Limits on short-range order in an alloy on the square lattice

The infinite square lattice consists of the integer points (x, y), with metric R² = x² + y². A fraction θ of the sites hold solute atoms (n = 1), and the rest host atoms (n = 0). Each symmetry class of pairs has a mean P = ⟨nᵢnⱼ⟩ and a Warren–Cowley parameter α = (P − θ²)/(θ − θ²).

class | R² | example | pairs per site
1 | 1 | (0,0) to (1,0) | 2
3 | 4 | (0,0) to (2,0) | 2
4 | 5 | (0,0) to (2,1) | 4
5 | 8 | (0,0) to (2,2) | 2

Bound α₅ from both sides, over all arrangements with (θ, α₁, α₃, α₄) = (1/3, 0.4, 0.25, 0.1), (1/2, −0.05, −0.75, 0.05), (1/4, 0.4, 0.75, 0.4), (1/5, 0.6, 0.8, 0.8), (1/6, 0.5, 0.4, −0.1), (1/4, −0.05, 0.2, 0.6), (1/2, 0.8, 0.6, 0.75), (1/4, 0.15, −0.3, −0.25) or (1/6, −0.1, 0.15, −0.2).

An inequality that holds in every state of a small cluster can be averaged over all the cluster's symmetry images. That makes it a linear constraint on the moments (θ, P₁, P₃, P₄, P₅) in any configuration, periodic or not. Below, a, b, c, … are the values on a cluster's sites, in order, and brackets give the classes of their pairs. Coexisting domains of periodic structures attain any weighted mean of their moments.

For (1/3, 0.4, 0.25, 0.1), P = (1 + 2α)/9.
Trivially P₁ ≥ 0, so α₁ ≥ −1/2. Let I be solute atoms only where 4x − y ≡ 0, 2, 5, 14 mod 17 (17-site √17×√17 cell), with moments (4/17, 0, 1/17, 1/34, 0). Let II be solute atoms only where x + y ≡ 0 mod 2 (2-site √2×√2 cell), with moments (1/2, 0, 1/2, 0, 1/2). The mixture (17/27) I + (10/27) II attains it.
On the pair a (0,0), b (1,0) [in class 1], L₁ = ⟨b(1−a)⟩ = θ − P₁ ≥ 0.
P₁ = θ − L₁ ≤ 1/3, so α₁ ≤ 1. Let III be the pure host, with moments (0, 0, 0, 0, 0). Let IV be the pure solute, with moments (1, 1, 1, 1, 1). The mixture (2/3) III + (1/3) IV attains it.

Now fix α₁ = 0.4, so that P₁ = 1/5.
On the straight row a (0,0), b (1,0), c (2,0) [ab, bc in class 1; ac in 3], the integer N = a−b+c has ⟨N⟩ = θ and ⟨N²⟩ = 3θ − 4P₁ + 2P₃, so N(N−1) ≥ 0 gives L₂ = θ − 2P₁ + P₃ ≥ 0.
P₃ = 2P₁ + L₂ − θ ≥ 1/15, so α₃ ≥ −1/5. Let V be solute atoms only at (0,−1), (−1,0), (0,0), (2,2), with periods (3,3), (3,−3) (18-site 3√2×3√2 cell), with moments (2/9, 1/9, 0, 0, 1/18). Let VI be solute atoms only where x − y ≡ 0, 1 mod 4 (4-site cell), with moments (1/2, 1/4, 0, 1/4, 1/2). The mixture (18/25) V + (16/75) VI + (1/15) IV attains it.
On (0,0), (2,0) [in class 3], L₃ = ⟨b(1−a)⟩ = θ − P₃ ≥ 0.
P₃ = θ − L₃ ≤ 1/3, so α₃ ≤ 1. The mixture (8/15) III + (4/15) II + (1/5) IV attains it.

Now fix α₃ = 0.25, so that P₁ = 1/5 and P₃ = 1/6.
On (0,0), (2,0), (0,1) [ac in 1; ab in 3; bc in 4], (b+c−a)(b+c−a−1) ≥ 0 gives L₄ = θ − P₁ − P₃ + P₄ ≥ 0.
P₄ = P₁ + P₃ + L₄ − θ ≥ 1/30, so α₄ ≥ −7/20. Let VII be solute atoms only where y ≡ 0 mod 3 (3-site cell), with moments (1/3, 1/6, 1/6, 0, 0). Let VIII be solute atoms only where y ≡ 0, 1 mod 4 (4-site cell), with moments (1/2, 3/8, 1/4, 1/8, 0). The mixture (2/15) III + (3/5) VII + (4/15) VIII attains it.
On (0,0), (2,0), (1,2) [ab in 3; ac, bc in 4], (a+b−c)(a+b−c−1) ≥ 0 gives L₅ = θ + P₃ − 2P₄ ≥ 0.
P₄ = (θ + P₃ − L₅)/2 ≤ 1/4, so α₄ ≤ 5/8. Let IX be solute atoms only where x − y ≡ 0 mod 3 (3-site cell), with moments (1/3, 0, 0, 1/6, 1/6). The mixture (2/5) III + (3/10) IX + (2/15) VI + (1/6) IV attains it.

Now fix α₄ = 0.1, so that P₁ = 1/5, P₃ = 1/6 and P₄ = 2/15.
Trivially P₅ ≥ 0, so α₅ ≥ −1/2. Let X be solute atoms only where 2x + y ≡ 0, 1 mod 4 (4-site cell), with moments (1/2, 1/8, 1/4, 3/8, 0). The mixture (1/3) III + (1/5) X + (7/15) VIII attains it.
On (0,0), (1,0), (2,2) [ab in 1; bc in 4; ac in 5], (b+c−a)(b+c−a−1) ≥ 0 gives L₆ = θ − P₁ + P₄ − P₅ ≥ 0.
P₅ = θ − P₁ + P₄ − L₆ ≤ 4/15, so α₅ ≤ 7/10. Let XI be solute atoms only where x − y ≡ 0, 1, 2 mod 6 (6-site cell), with moments (1/2, 1/3, 1/6, 1/6, 1/3). The mixture (23/60) III + (1/10) II + (1/15) VI + (2/5) XI + (1/20) IV attains it. These bounds on α₅ span 80% of a lone pair's range, −1/2 to 1.

For (1/2, −0.05, −0.75, 0.05), P = (1 + α)/4, so P₁ = 19/80, P₃ = 1/16 and P₄ = 21/80.
On (0,0), (2,0), (0,2) [ab, ac in 3; bc in 5], (a+b+c−1)(a+b+c−2) ≥ 0 gives L₇ = 1 − 3θ + 2P₃ + P₅ ≥ 0.
P₅ = 3θ + L₇ − 1 − 2P₃ ≥ 3/8, so α₅ ≥ 1/2. The mixture (7/40) X + (3/4) VI + (3/40) VIII attains it.
On the sites of L₆, (a+b−c)(a+b−c−1) ≥ 0 gives L₈ = θ + P₁ − P₄ − P₅ ≥ 0.
P₅ = θ + P₁ − P₄ − L₈ ≤ 19/40, so α₅ ≤ 9/10. Let XII be host atoms only where x − y ≡ 0 mod 3 (3-site cell), with moments (2/3, 1/3, 1/3, 1/2, 1/2). The mixture (21/160) IX + (3/80) II + (31/40) VI + (3/160) XII + (3/80) IV attains it. These bounds on α₅ span 20% of a lone pair's range, −1 to 1. They rule out α₅ = 0.

For (1/4, 0.4, 0.75, 0.4), P = (1 + 3α)/16, so P₁ = 11/80, P₃ = 13/64 and P₄ = 11/80.
On the sites of L₇, (b+c−a)(b+c−a−1) ≥ 0 gives L₉ = θ − 2P₃ + P₅ ≥ 0.
P₅ = 2P₃ + L₉ − θ ≥ 5/32, so α₅ ≥ 1/2. The mixture (189/320) III + (21/160) II + (3/32) X + (3/32) VIII + (29/320) IV attains it.
P₅ = θ − P₁ + P₄ − L₆ ≤ 1/4, so α₅ ≤ 1. The mixture (393/640) III + (57/320) II + (3/32) VI + (73/640) IV attains it. These bounds on α₅ span 38% of a lone pair's range, −1/3 to 1. They rule out α₅ = 0.

For (1/5, 0.6, 0.8, 0.8), P = (1 + 4α)/25, so P₁ = 17/125, P₃ = 21/125 and P₄ = 21/125.
P₅ = 2P₃ + L₉ − θ ≥ 17/125, so α₅ ≥ 3/5. The mixture (18/25) III + (4/125) II + (16/125) X + (3/25) IV attains it.
On a (0,0), b (1,0), c (0,1), d (2,1), e (2,2) [ab, ac, de in 1; bc, bd in a further class 2, with R² = 2; cd in 3; ad, be, ce in 4; ae in 5], N = a+b+c−d−e has ⟨N⟩ = θ and ⟨N²⟩ = 5θ + 6P₁ − 2P₃ − 6P₄ − 2P₅, so N(N−1) ≥ 0 gives L₁₀ = 2θ + 3P₁ − P₃ − 3P₄ − P₅ ≥ 0.
P₅ = 2θ + 3P₁ − P₃ − 3P₄ − L₁₀ ≤ 17/125, so α₅ ≤ 3/5. The mixture (18/25) III + (4/125) II + (16/125) X + (3/25) IV attains it. That forces α₅ = 3/5.

For (1/6, 0.5, 0.4, −0.1), P = (1 + 5α)/36, so P₁ = 7/72, P₃ = 1/12 and P₄ = 1/72.
Trivially P₅ ≥ 0, so α₅ ≥ −1/5. The mixture (5/9) III + (1/3) VII + (1/9) VIII attains it.
On the sites of L₁₀, N = b+c+e−a−d has ⟨N⟩ = θ and ⟨N²⟩ = 5θ − 6P₁ − 2P₃ + 6P₄ − 2P₅, so N(N−1) ≥ 0 gives L₁₁ = 2θ − 3P₁ − P₃ + 3P₄ − P₅ ≥ 0.
P₅ = 2θ − 3P₁ − P₃ + 3P₄ − L₁₁ ≤ 0, so α₅ ≤ −1/5. The mixture (5/9) III + (1/3) VII + (1/9) VIII attains it. That forces α₅ = −1/5.

For (1/4, −0.05, 0.2, 0.6), P = (1 + 3α)/16, so P₁ = 17/320, P₃ = 1/10 and P₄ = 7/40.
On a (0,0), b (1,0), c (2,0), d (0,1), e (1,1), f (2,1), g (0,2), k (1,2), l (2,2) [ab, ad, bc, be, cf, de, dg, ef, ek, fl, gk, kl in 1; ae, bd, bf, ce, dk, eg, el, fk in 2; ac, ag, bk, cl, df, gl in 3; af, ak, bg, bl, cd, ck, dl, fg in 4; al, cg in 5], N = b+d+e+f+k−a−c−g−l has ⟨N⟩ = θ and ⟨N²⟩ = 9θ − 8P₁ + 12P₃ − 16P₄ + 4P₅, so N(N−1) ≥ 0 gives L₁₂ = 2θ − 2P₁ + 3P₃ − 4P₄ + P₅ ≥ 0.
P₅ = 2P₁ + 4P₄ + L₁₂ − 2θ − 3P₃ ≥ 1/160, so α₅ ≥ −3/10. Let XIII be solute atoms only where 2x − y ≡ 0, 3 mod 8 (8-site cell), with moments (1/4, 0, 0, 1/8, 0). The mixture (33/80) III + (7/40) XIII + (2/5) X + (1/80) VI attains it.
P₅ = 2θ + 3P₁ − P₃ − 3P₄ − L₁₀ ≤ 11/320, so α₅ ≤ −3/20. The mixture (9/20) III + (27/160) IX + (3/8) X + (1/160) IV attains it. These bounds on α₅ span 11% of a lone pair's range, −1/3 to 1. They rule out α₅ = 0.

For (1/2, 0.8, 0.6, 0.75), P = (1 + α)/4, so P₁ = 9/20, P₃ = 2/5 and P₄ = 7/16.
On a (0,0), b (1,0), c (2,0), d (0,1), e (1,1), f (2,1), g (0,2), k (2,2), add these lines, whose means follow the arrows:
  3(d + f) + 2b + e → 9θ
  de + ef − 2(ab + bc) − 3(ad + cf + dg + fk) → −14P₁
  3(ac + ag + ck + df + gk) → 15P₃
  −2(bg + bk) − 3(af + cd + dk + fg) → −16P₄
  3(ak + cg) → 6P₅
  2(bd + bf) − (ae + ce + eg + ek) → 0, in class 2
Over 2⁸ states the least sum is 0, so L₁₃ = 9θ − 14P₁ + 15P₃ − 16P₄ + 6P₅ ≥ 0.
P₅ = (14P₁ + 16P₄ + L₁₃ − 9θ − 15P₃)/6 ≥ 7/15, so α₅ ≥ 13/15. Let XIV be solute atoms only where 2x − y ≡ 0, 1, 2, 3, 4, 5 mod 12 (12-site cell), with moments (1/2, 3/8, 1/4, 1/4, 1/6). The mixture (3/8) III + (3/20) VI + (1/10) XIV + (3/8) IV attains it.
P₅ = θ − P₁ + P₄ − L₆ ≤ 39/80, so α₅ ≤ 19/20. The mixture (31/80) III + (3/20) VI + (3/40) XI + (31/80) IV attains it. These bounds on α₅ span 4.2% of a lone pair's range, −1 to 1. They rule out α₅ = 0.

For (1/4, 0.15, −0.3, −0.25), P = (1 + 3α)/16, so P₁ = 29/320, P₃ = 1/160 and P₄ = 1/64.
On a (0,0), b (2,0), c (0,1), d (2,1), e (0,2), f (2,2) [ac, bd, ce, df in 1; ab, ae, bf, cd, ef in 3; ad, bc, cf, de in 4; af, be in 5], N = a+b+c+d+e+f has ⟨N⟩ = 6θ and ⟨N²⟩ = 6θ + 8P₁ + 10P₃ + 8P₄ + 4P₅, so (N−1)(N−2) ≥ 0 gives L₁₄ = 1 − 6θ + 4P₁ + 5P₃ + 4P₄ + 2P₅ ≥ 0.
P₅ = (6θ + L₁₄ − 1 − 4P₁ − 5P₃ − 4P₄)/2 ≥ 7/320, so α₅ ≥ −13/60. Let XV be solute atoms only where x − y ≡ 0 mod 5 (5-site cell), with moments (1/5, 0, 0, 0, 1/10). Let XVI be solute atoms only at (0,0), (3,0), (0,3), (3,3), with periods (4,0), (0,4) (16-site 4×4 cell), with moments (1/4, 1/8, 0, 0, 0). Let XVII be solute atoms only where 4x − y ≡ 0, 1, 4, 5 mod 15 (15-site cell), with moments (4/15, 2/15, 0, 0, 1/30). The mixture (3/32) XV + (17/160) I + (1/10) XIII + (13/40) XVI + (3/8) XVII attains it.
On a (−1,−2), b (0,−2), c (1,−2), d (2,−2), e (−2,0), f (−1,0), g (0,0), k (1,0), l (2,0), m (3,0), o (−1,2), p (0,2), r (1,2), s (2,2), add:
  b + c + f + g + k + l + p + r → 8θ
  −(ab + cd + fg + kl + op + rs) − 2(bc + gk + pr) → −12P₁
  ac + bd + fk + gl + or + ps − (bg + ck + gp + kr) → 2P₃
  ae + ag + bf + bk + cg + cl + dk + dm + eo + fp + go + gr + kp + ks + lr + ms → 16P₄
  −(ak + bl + cf + dg + fr + gs + ko + lp) → −8P₅
  ao + ds − (el + fm) → 0, in a further class 9, with R² = 16
Over 2¹⁴ states the least sum is 0, so L₁₅ = 4θ − 6P₁ + P₃ + 8P₄ − 4P₅ ≥ 0.
P₅ = (4θ − 6P₁ + P₃ + 8P₄ − L₁₅)/4 ≤ 47/320, so α₅ ≤ 9/20. Let XVIII be solute atoms only where x − y ≡ 0 mod 4 (4-site cell), with moments (1/4, 0, 0, 0, 1/4). Let XIX be solute atoms only where x − y ≡ 0, 1 mod 5 (5-site cell), with moments (2/5, 1/5, 0, 1/10, 3/10). The mixture (11/320) III + (171/320) V + (3/10) XVIII + (3/32) XIX + (3/80) XI only reaches 53/120. These bounds on α₅ span 50% of a lone pair's range, −1/3 to 1.

For (1/6, −0.1, 0.15, −0.2), P = (1 + 5α)/36, so P₁ = 1/72, P₃ = 7/144 and P₄ = 0.
Trivially P₅ ≥ 0, so α₅ ≥ −1/5. Let XX be solute atoms only where 4x − y ≡ 0, 3 mod 14 (14-site cell), with moments (1/7, 0, 0, 0, 0). Let XXI be solute atoms only where 4x + y ≡ 0, 3 mod 8 (8-site cell), with moments (1/4, 0, 1/8, 0, 0). The mixture (5/24) III + (7/24) XX + (7/18) XXI + (1/9) XVI attains it.
On a (0,−1), b (1,−1), c (2,−1), d (−1,0), e (0,0), f (1,0), g (2,0), k (3,0), l (−1,1), m (0,1), o (1,1), p (2,1), r (3,1), s (0,2), t (1,2), u (2,2), add:
  6(b + t) + 2(d + e + g + k + l + m + p + r) → 28θ
  4fo − (de + gk + lm + pr) − 2(ab + ae + bc + cg + dl + ef + fg + kr + mo + ms + op + pu + st + tu) − 6(bf + ot) → −40P₁
  df + fk + lo + or − 2(bo + ft) → 0, in class 3
  4(do + fl + fr + ko) + 3(al + bm + bp + cr + ds + et + gt + ku) + 2(ao + bd + bk + co + ep + fs + fu + gm + lt + rt) + ag + ce + mu + ps → 64P₄
  −2(ap + cm + eu + gs) − 5(bl + br + dt + kt) → −28P₅
  2(af + be + bg + cf + mt + os + ou + pt) − 2(dm + el + eo + fm + fp + go + gr + kp) → 0, in class 2
  2(ak + cd + lu + rs) − 2(at + bs + bu + ct) → 0, in a further class 7, with R² = 10
  2(au + cs) − (ar + cl + du + ks) → 0, in a further class 8, with R² = 13
Over 2¹⁶ states the least sum is 0, so L₁₆ = 7θ − 10P₁ + 16P₄ − 7P₅ ≥ 0.
P₅ = (7θ − 10P₁ + 16P₄ − L₁₆)/7 ≤ 37/252, so α₅ ≤ 6/7. The mixture (5/12) III + (1/8) V + (13/36) XVIII + (7/72) II only reaches 17/20. These bounds on α₅ span 88% of a lone pair's range, −1/5 to 1.

The searches whose results were kept took 3 s.